Temple and Schur bounds for Mn₅ as a fan of 3 triangles

Sites 1, 2, 5 are Mn³⁺ (s = 2); sites 3, 4 are Mn²⁺ (s = 5/2). H = Σ J Sᵢ·Sⱼ over 7 bonds (model values, cm⁻¹):
J = 10 on 3–5, 4–5
J = 4 on 1–5, 2–5
J = −4 on 1–2, 2–3
J = 3 on 3–4
Bound E(S), the lowest energy of total spin S, and find the ground state's spin.

Bounds are rounded outwards (lower ones down, upper ones up), and the squared elements w and the terms of Schur's sum are rounded up. Errors and differences come from the printed numbers.

With S(…) summing spins, H is H₀ = −4 S₁·S₂ + 3 S₃·S₄ + 10 S(3,4)·S₅ plus V = 4 S₁·S₅ − 4 S₂·S₃ + 4 S₂·S₅. If S(1,2), S(3,4) and S(3,4,5) have spins a, b and c, H₀ has Kambe's levels ε = −2 a(a+1) − 3.5 b(b+1) + 5 c(c+1) − 32.25. Piece by piece,
  4 S₅·S(1,2) ≥ −4×2×(4 + 1) = −40
  −4 S₂·S₃ ≥ −4×2×(5/2) = −20
So V ≥ −40 − 20 = −60.

By Weyl, a sector's nth level is at least its nth ε − 60; ρ is this bound for n = 2. Its first Kambe state has ⟨H⟩ = η ≥ E, where each bond of V adds J × projection factors × the dot product of the groups it joins. V's squared elements w to other states follow from 6j symbols, and only nonzero ones are listed. Temple gives E ≥ η − Σw/(ρ − η) if η < ρ. The Schur complement gives E ≥ L if L < ρ and Σ w/(ε − 60 − L) ≤ η − L.

S = 7, 35 multiplets: (a, b, c) = (4, 5, 3) at ε = −117.25, (4, 4, 3) at −82.25, (4, 5, 4) at −77.25, (3, 5, 4) at −61.25, …
  η = −117.25 + 4×(1/2)×(−1/2)×12 − 4×(1/2)×(3/4)×12 + 4×(1/2)×(−1/2)×12 = −159.25, and ρ = −142.25.
  To (4, 4, 3) at −82.25: w = 4²×11/24 < 7.334
  To (4, 5, 4) at −77.25: w = (2×4 + 4 + 2×4)²×7/6 < 466.7
  To (3, 5, 4) at −61.25: w = (2×4 − 4 − 2×4)²×7/12 < 9.334
  To (4, 4, 4) at −42.25: w = 4²×1/108 < 0.1482
  To (3, 4, 4) at −26.25: w = 4²×1/216 < 0.07408
  Temple: E ≥ −159.25 − 483.59028/17 ≥ −187.70, worse than Weyl's −177.25.
  Schur: L = −172.81 works, as 7.334/30.56 + 466.7/35.56 + 9.334/51.56 + 0.1482/70.56 + 0.07408/86.56 ≤ 0.24 + 13.125 + 0.182 + 0.003 + 0.001 = 13.551 ≤ 13.56.

S = 6, 53 multiplets: (a, b, c) = (4, 5, 3) at ε = −117.25, (4, 4, 2) at −112.25, (3, 5, 3) at −101.25, (4, 3, 2) at −84.25, …
  η = −117.25 + 4×(1/2)×(−1/2)×5 − 4×(1/2)×(3/4)×5 + 4×(1/2)×(−1/2)×5 = −134.75, and ρ = −172.25.
  To (4, 4, 2) at −112.25: w = 4²×275/108 < 40.75
  To (3, 5, 3) at −101.25: w = (2×4 − 3×4 − 2×4)²×21/64 = 47.25
  To (4, 4, 3) at −82.25: w = 4²×275/3456 < 1.274
  To (4, 5, 4) at −77.25: w = (2×4 + 4 + 2×4)²×105/64 = 656.25
  To (3, 4, 3) at −66.25: w = 4²×77/1152 < 1.07
  To (3, 5, 4) at −61.25: w = (2×4 − 4 − 2×4)²×21/64 = 5.25
  To (4, 4, 4) at −42.25: w = 4²×5/384 < 0.2084
  To (3, 4, 4) at −26.25: w = 4²×1/384 < 0.04167
  Temple fails, as η ≥ ρ.
  Schur: L = −174.48 works, as 40.75/2.23 + 47.25/13.23 + 1.274/32.23 + 656.25/37.23 + 1.07/48.23 + 5.25/53.23 + 0.2084/72.23 + 0.04167/88.23 ≤ 18.274 + 3.572 + 0.04 + 17.627 + 0.023 + 0.099 + 0.003 + 0.001 = 39.639 ≤ 39.73.

S = 5, 70 multiplets: (a, b, c) = (4, 5, 3) at ε = −117.25, (4, 4, 2) at −112.25, (4, 3, 1) at −104.25, (3, 5, 3) at −101.25, …
  η = −117.25 + 4×(1/2)×(−1/2)×(−1) − 4×(1/2)×(3/4)×(−1) + 4×(1/2)×(−1/2)×(−1) = −113.75, and ρ = −172.25.
  To (4, 4, 2) at −112.25: w = 4²×715/216 < 52.97
  To (3, 5, 3) at −101.25: w = (2×4 − 3×4 − 2×4)²×195/448 < 62.68
  To (3, 4, 2) at −96.25: w = 4²×715/3528 < 3.243
  To (4, 4, 3) at −82.25: w = 4²×11/3456 < 0.05093
  To (4, 5, 4) at −77.25: w = (2×4 + 4 + 2×4)²×105/64 = 656.25
  To (3, 4, 3) at −66.25: w = 4²×715/8064 < 1.419
  To (3, 5, 4) at −61.25: w = (2×4 − 4 − 2×4)²×75/448 < 2.679
  To (4, 4, 4) at −42.25: w = 4²×5/384 < 0.2084
  To (3, 4, 4) at −26.25: w = 4²×25/18816 < 0.02126
  Temple fails, as η ≥ ρ.
  Schur: L = −173.7 works, as 52.97/1.45 + 62.68/12.45 + 3.243/17.45 + 0.05093/31.45 + 656.25/36.45 + 1.419/47.45 + 2.679/52.45 + 0.2084/71.45 + 0.02126/87.45 ≤ 36.532 + 5.035 + 0.186 + 0.002 + 18.005 + 0.03 + 0.052 + 0.003 + 0.001 = 59.846 ≤ 59.95.

S = 8, 20 multiplets: (a, b, c) = (4, 5, 4) at ε = −77.25, (4, 4, 4) at −42.25, (4, 5, 5) at −27.25, (4, 3, 4) at −14.25, …
  η = −77.25 + 4×(1/2)×(−1/10)×16 − 4×(1/2)×(11/20)×16 + 4×(1/2)×(−1/10)×16 = −101.25, and ρ = −102.25.
  To (4, 4, 4) at −42.25: w = 4²×14/25 = 8.96
  To (4, 5, 5) at −27.25: w = (2×4 + 4 + 2×4)²×351/275 < 510.6
  To (3, 5, 5) at −11.25: w = (2×4 − 4 − 2×4)²×39/55 < 11.35
  To (4, 4, 5) at 7.75: w = 4²×9/1100 < 0.131
  To (3, 4, 5) at 23.75: w = 4²×1/220 < 0.07273
  Temple fails, as η ≥ ρ.
  Schur: L = −118.43 works, as 8.96/16.18 + 510.6/31.18 + 11.35/47.18 + 0.131/66.18 + 0.07273/82.18 ≤ 0.554 + 16.376 + 0.241 + 0.002 + 0.001 = 17.174 ≤ 17.18.

Diagonalization certifies −165.8558 ≤ E(7) ≤ −165.8557. Errors from that upper end, relative to η − E ≈ −159.25 + 165.8557 = 6.6057, with Schur and Ritz keeping the lowest Kambe states exactly:
  Weyl: ≥ −177.25 (172%)
  Temple: ≥ −187.70 (331%)
  1 state: ≥ −172.81 (105%), ≤ −159.25 (100%)
  2 states: ≥ −172.64 (103%), ≤ −159.37 (98.2%)
  3 states: ≥ −166.23 (5.7%), ≤ −165.39 (7.0%)
  5 states: ≥ −166.23 (5.7%), ≤ −165.41 (6.7%)
  9 states: ≥ −165.8624 (0.10%), ≤ −165.842 (0.21%)
  16 states: ≥ −165.8608 (0.077%), ≤ −165.844 (0.18%)
Second-order perturbation theory, −159.25 − 7.334/35 − 466.7/40 − 9.334/56 − 0.1482/75 − 0.07408/91 ≈ −171.30, is too low by 82% of η − E.

For other spins Weyl gives E(1) ≥ −177.25 from (4, 5, 3), E(2) ≥ −177.25 from (4, 5, 3), E(3) ≥ −177.25 from (4, 5, 3), E(4) ≥ −177.25 from (4, 5, 3), E(0) ≥ −161.25 from (3, 5, 3), and no less for the rest. Schur improves that to E(1) ≥ −161.35, E(2) ≥ −172.41, E(3) ≥ −172.68 and E(4) ≥ −173.09. That leaves S = 2, 3, 4, 5, 6 and 7 open. With every sector diagonalized, E(7) ≤ −165.8557 and any other spin has E ≥ −159.093, so 7 is lowest, by at least 6.7627 cm⁻¹.